Borromean windows of AAABB and its parts, in Gaussian wells

Particles move in the three-dimensional continuum at zero total momentum, with H = Σkᵢpᵢ² + gΣxᵢⱼ v(rᵢⱼ), p = −i∇ and v(r) = −exp(−r²). Here k = ħ²/2m is 1 for A and 1 for B, and x is 0.8 for AA, 1 for AB and 0.8 for BB. Like particles are bosons. For AAA, AAB, ABB, AAAB, AABB and AAABB, numbered as written, bound the critical g above which H has negative spectrum. Which can be bound while none of their parts is?

Bounds are rounded outwards (lower ones down, upper ones up), which can only narrow a proved window. The table's ratios come from the printed bounds, and are also rounded outwards.

Counting nodes at zero energy shows that p² + gv first binds at g₀ ∈ [2.684, 2.6841]. So a pair binds at g₀(kᵢ + kⱼ)/x, which is in [6.710, 6.711] for AA, [5.368, 5.369] for AB and [6.710, 6.711] for BB.
If the kinetic energy T is at least Σaᵢⱼpᵢⱼ², with each pᵢⱼ conjugate to rᵢⱼ, then H ≥ 0 for g ≤ g₀ min(a/x). The naive shares (kᵢ + kⱼ)/(number of bodies − 1) drop each pair's overall motion, and Hall and Post's (kᵢ + kⱼ)(mᵢ + mⱼ)/Σm do not. Better still, take a simplex with squared edges Dᵢⱼ, put (Dⱼₗ − Dᵢₗ)/2Dᵢⱼ of each spectator's pₗ into pᵢⱼ, match T whenever pᵢ = −pⱼ and the rest vanish, and tune D until a is nearly proportional to x. Shares and their equations are exact rationals, used unrounded, and decimals of a/x are rounded down. In the other direction, a trial state has negative energy above g = ⟨T⟩/⟨−Σxv⟩.

AAA. For AA, the naive a/x = 5/4 gives 3.355, and Hall and Post's 5/3 gives 4.473. A Gaussian with ⟨r²⟩ ≈ 3.00 has ⟨T⟩ ≤ 3.001 and ⟨Σxv⟩ ≤ −0.4618, so its energy is negative from g = 6.499.

AAB. For AA and AB, the naive a/x = (5/4, 1) gives 2.684, and Hall and Post's (5/3, 4/3) gives 3.578. Edges D₁₂ = 23 and D₁₃ = 21 give p₁₂ = (p₁ − p₂)/2 and p₁₃ = (p₁ − p₃)/2 − (1/21)p₂. Matching needs
a₁₂ + 0.5998 a₁₃ ≈ 2
(1/4) a₁₂ + 1.2046 a₁₃ ≈ 2
so T ≈ 1.147 p₁₂² + 1.422 (p₁₃² + p₂₃²). Now a/x ≥ (1.433, 1.422), and nothing binds up to 3.816. A Gaussian with ⟨r²⟩ ≈ (3.19, 2.93) has ⟨T⟩ ≤ 2.991 and ⟨Σxv⟩ ≤ −0.5382, so its energy is negative from g = 5.558.

ABB. For AB and BB, the naive a/x = (1, 5/4) gives 2.684, and Hall and Post's (4/3, 5/3) gives 3.578. Edges D₁₂ = 21 and D₂₃ = 23 give p₁₂ = (p₁ − p₂)/2 + (1/21)p₃ and p₂₃ = (p₂ − p₃)/2. Matching needs
1.2046 a₁₂ + (1/4) a₂₃ ≈ 2
0.5998 a₁₂ + a₂₃ ≈ 2
so T ≈ 1.422 (p₁₂² + p₁₃²) + 1.147 p₂₃². Now a/x ≥ (1.422, 1.433), and nothing binds up to 3.816. A Gaussian with ⟨r²⟩ ≈ (2.93, 3.19) has ⟨T⟩ ≤ 2.991 and ⟨Σxv⟩ ≤ −0.5382, so its energy is negative from g = 5.558.

AAAB. For AA and AB, the naive a/x = (5/6, 2/3) gives 1.789, and Hall and Post's (5/4, 1) gives 2.684. Edges D₁₂ = 11 and D₁₄ = 10 give p₁₂ = (p₁ − p₂)/2 and p₁₄ = (p₁ − p₄)/2 − (1/20)(p₂ + p₃). Matching needs
(3/2) a₁₂ + (121/200) a₁₄ = 2
(1/2) a₁₂ + (281/200) a₁₄ = 2
so T = (320/361) (p₁₂² + p₁₃² + p₂₃²) + (400/361) (p₁₄² + p₂₄² + p₃₄²). Now a/x ≥ (1.108, 1.108), and nothing binds up to 2.973. A Gaussian with ⟨r²⟩ ≈ (3.15, 2.89) has ⟨T⟩ ≤ 4.483 and ⟨Σxv⟩ ≤ −1.037, so its energy is negative from g = 4.324.

AABB. For AA, AB and BB, the naive a/x = (5/6, 2/3, 5/6) gives 1.789, and Hall and Post's (5/4, 1, 5/4) gives 2.684. Edges D₁₂ = 31, D₁₃ = 30 and D₃₄ = 31 give p₁₂ = (p₁ − p₂)/2, p₁₃ = (p₁ − p₃)/2 − (1/60)p₂ + (1/60)p₄ and p₃₄ = (p₃ − p₄)/2. Matching needs
a₁₂ + (961/900) a₁₃ = 2
(1/4) a₁₂ + (881/600) a₁₃ + (1/4) a₃₄ = 2
(961/900) a₁₃ + a₃₄ = 2
so T = (721/841) p₁₂² + (900/841) (p₁₃² + p₁₄² + p₂₃² + p₂₄²) + (721/841) p₃₄². Now a/x ≥ (1.071, 1.070, 1.071), and nothing binds up to 2.871. A Gaussian with ⟨r²⟩ ≈ (3.07, 2.97, 3.07) has ⟨T⟩ ≤ 4.496 and ⟨Σxv⟩ ≤ −1.077, so its energy is negative from g = 4.175.

AAABB. For AA, AB and BB, the naive a/x = (5/8, 1/2, 5/8) gives 1.342, and Hall and Post's (1, 4/5, 1) gives 2.147. Edges D₁₂ = 21, D₁₄ = 20 and D₄₅ = 20 give p₁₂ = (p₁ − p₂)/2, p₁₄ = (p₁ − p₄)/2 − (1/40)(p₂ + p₃) and p₄₅ = (p₄ − p₅)/2. Matching needs
(3/2) a₁₂ + (441/400) a₁₄ = 2
(1/2) a₁₂ + (681/400) a₁₄ + (1/4) a₄₅ = 2
(3/2) a₁₄ + a₄₅ = 2
so T = (89/128) (p₁₂² + p₁₃² + p₂₃²) + (125/144) (p₁₄² + p₁₅² + p₂₄² + p₂₅² + p₃₄² + p₃₅²) + (67/96) p₄₅². Now a/x ≥ (0.8691, 0.8680, 0.8723), and nothing binds up to 2.329. A Gaussian with ⟨r²⟩ ≈ (3.10, 2.97, 2.98) has ⟨T⟩ ≤ 5.993 and ⟨Σxv⟩ ≤ −1.770, so its energy is negative from g = 3.386.

Sums of correlated Gaussians (their number and time in brackets) give upper bounds. The last column is the critical g relative to the g at which one of the cluster's pairs first binds, so it is at most 1.
cluster | critical g ≥ | ≤, small basis | ≤, large basis | ratio
AAA | 4.473 | 5.332 (8, 0.2 s) | 5.327 (32, 2.1 s) | [0.666, 0.794]
AAB | 3.816 | 4.569 (8, 0.1 s) | 4.544 (32, 0.9 s) | [0.710, 0.847]
ABB | 3.816 | 4.564 (8, 0.09 s) | 4.544 (32, 0.8 s) | [0.710, 0.847]
AAAB | 2.973 | 3.768 (6, 0.2 s) | 3.748 (28, 2.7 s) | [0.553, 0.699]
AABB | 2.871 | 3.634 (10, 0.3 s) | 3.623 (48, 7.2 s) | [0.534, 0.675]
AAABB | 2.329 | 3.042 (6, 0.5 s) | 3.026 (28, 15 s) | [0.433, 0.564]
AAA is bound with no bound part for 5.327 < g ≤ 6.710. AAB is bound with no bound part for 4.544 < g ≤ 5.368. ABB is bound with no bound part for 4.544 < g ≤ 5.368. AAAB is bound with no bound part for 3.748 < g ≤ 3.816. AABB is bound with no bound part for 3.623 < g ≤ 3.816. AAABB has negative spectrum before any pair does, but AABB is only excluded up to 2.871, so which of them binds first is undecided.